Eight spin-polarized electrons on Haldane's sphere at 2l = 16 with V₁ repulsion

N = 8 spin-polarized electrons share the 17 orbitals of one Landau level on a sphere, a finite shell with l = 8. That is the value 2l = (5/2) N − 4 of Jain's ν = 2/5 state. With n_m the number of pairs of angular momentum 2l − m (m odd), and Haldane's pseudopotentials V_m as coefficients,
H = n₁.
Bound the ground-state energy E.

Bounds are rounded outwards (lower ones down, upper ones up), and the certificate's constant down. Gaps come from the printed numbers.

The 8 numbers n_m ≥ 0 sum to 28. Spread evenly over the pair states they give 6.38, the mean energy of all 24,310 states. The occupations 10001111000001110 of the L_z orbitals give E ≤ 3.84. An unrestricted determinant (0.1 s) gives E ≤ 3.51. The best vector in 910 occupation states (40 ms) gives E ≤ 2.00. Gaps to the best upper bound are given as shares of the 4.38 gained below that mean.

Minimizing ⟨H⟩ over mean n_m, under conditions that every state obeys, bounds E from below. The rank-k density multipole has the square G_k = 8 + 2 Σ R_k(m) n_m ≥ 0, where the 6j symbol in R_k(m) = 17(−1)^m{8 8 16−m; 8 8 k} makes it a polynomial in x = (16 − m)(17 − m)/144 − 1: R₁ = x, R₂ = (144 x² + x − 48)/95.
The G_k with k ≤ 8 leave the bound at the trivial 0.
With G₁, …, G₁₀ alone, the minimum 0.31 has n₁ ≈ 0.318, n₃ ≈ 13.88, n₅ ≈ 2.84, n₇ ≈ 1.10, n₉ ≈ 4.45, n₁₁ ≈ 3.58 and n₁₃ ≈ 1.83, where R₁₀ ≈ −0.012, −0.202, −0.252, 0.304, −0.318, 0.331, −0.316 and G₁ = G₂ = G₃ = G₈ = G₉ = G₁₀ = 0. Dually, with rounded multipliers, every V_m ≥ 0.3949 + 0.8684 R₁ + 0.7165 R₂ + 0.2805 R₃ + 0.1329 R₈ + 0.3819 R₉ + 0.3051 R₁₀, and Σ R_k n_m ≥ −4, so E ≥ 28·0.3949 − 4·2.6853 ≥ 0.31.
Each row gives the bound, and the multipole that its minimum violates most, both from unrounded n_m.
conditions | E ≥ | gap | worst multipole | time
G_k, k ≤ 8 | 0.00 | 46% | G₉ = −4.0 | 1 ms
G_k, k ≤ 10 | 0.31 | 39% | all ≥ 0 | 2 ms

A rounded certificate for the full linear program subtracts
0.434 G₁ + 0.358 G₂ + 0.14 G₃ + 0.066 G₈ + 0.191 G₉ + 0.153 G₁₀
from H, leaving the constant −10.7360 and pair energies ≥ 0.3943. So E ≥ 28·0.3943 − 10.7360 ≥ 0.30. The best trial state's excess of 1.70 over that sits, by unrounded values, in G₂ (26%), G₃ (23%), G₁₀ (21%), G₉ (18%) and G₈ (11%), with the other 1% in smaller terms. The unrounded certificate, which isn't printed, proves the stronger 0.31.

For cubic O, O†O + OO† has no three-body part, so it constrains the n_m too. Its positivity for O = a†a†a† (T1: 19 blocks up to 3×3, 30 ms) gives 1.23 (gap 18%). Adding O = a†a†a (T2: 23 blocks up to 8×8, 80 ms) gives 1.83 (gap 3.9%). In all, 1.83 ≤ E ≤ 2.00, with the lower bound from the run with T2, whose own certificate isn't printed.

The mean n_m at each optimum, and the structure factor from all the unrounded n_m (uncertified):
m | x | spread evenly | linear program | + T1, T2 | best trial
1 | 0.67 | 6.38 | 0.32 | 1.84 | 2.00
3 | 0.26 | 5.56 | 13.88 | 10.62 | 10.22
5 | −0.08 | 4.74 | 2.84 | 4.15 | 4.24
7 | −0.38 | 3.91 | 1.10 | 2.04 | 2.42
9 | −0.61 | 3.09 | 4.45 | 3.83 | 3.78
11 | −0.79 | 2.26 | 3.58 | 3.93 | 3.62
13 | −0.92 | 1.44 | 1.83 | 1.49 | 1.50
15 | −0.99 | 0.62 | 0 | 0.11 | 0.23
G_k/8 for k = 1, …, 12, linear program: 0, 0, 0, 0.96, 2.62, 1.31, 0.46, 0, 0, 0, 0.49, 0.87.
+ T1, T2: 0.00, 0.15, 0.31, 0.86, 2.03, 0.93, 0.58, 0.33, 0.16, 0.26, 0.44, 0.67.
Best trial: 0.00, 0.15, 0.35, 0.90, 1.88, 0.96, 0.58, 0.34, 0.20, 0.29, 0.45, 0.66.

With the same H and other fluxes:
2l | E ≥ | E ≤
14 | 3.29 | 3.68
15 | 2.54 | 2.96
16 | 1.83 | 2.00
17 | 1.20 | 1.76
The cusp E(15) + E(17) − 2E(16) lies between −0.26 and 1.06, which leaves its sign open.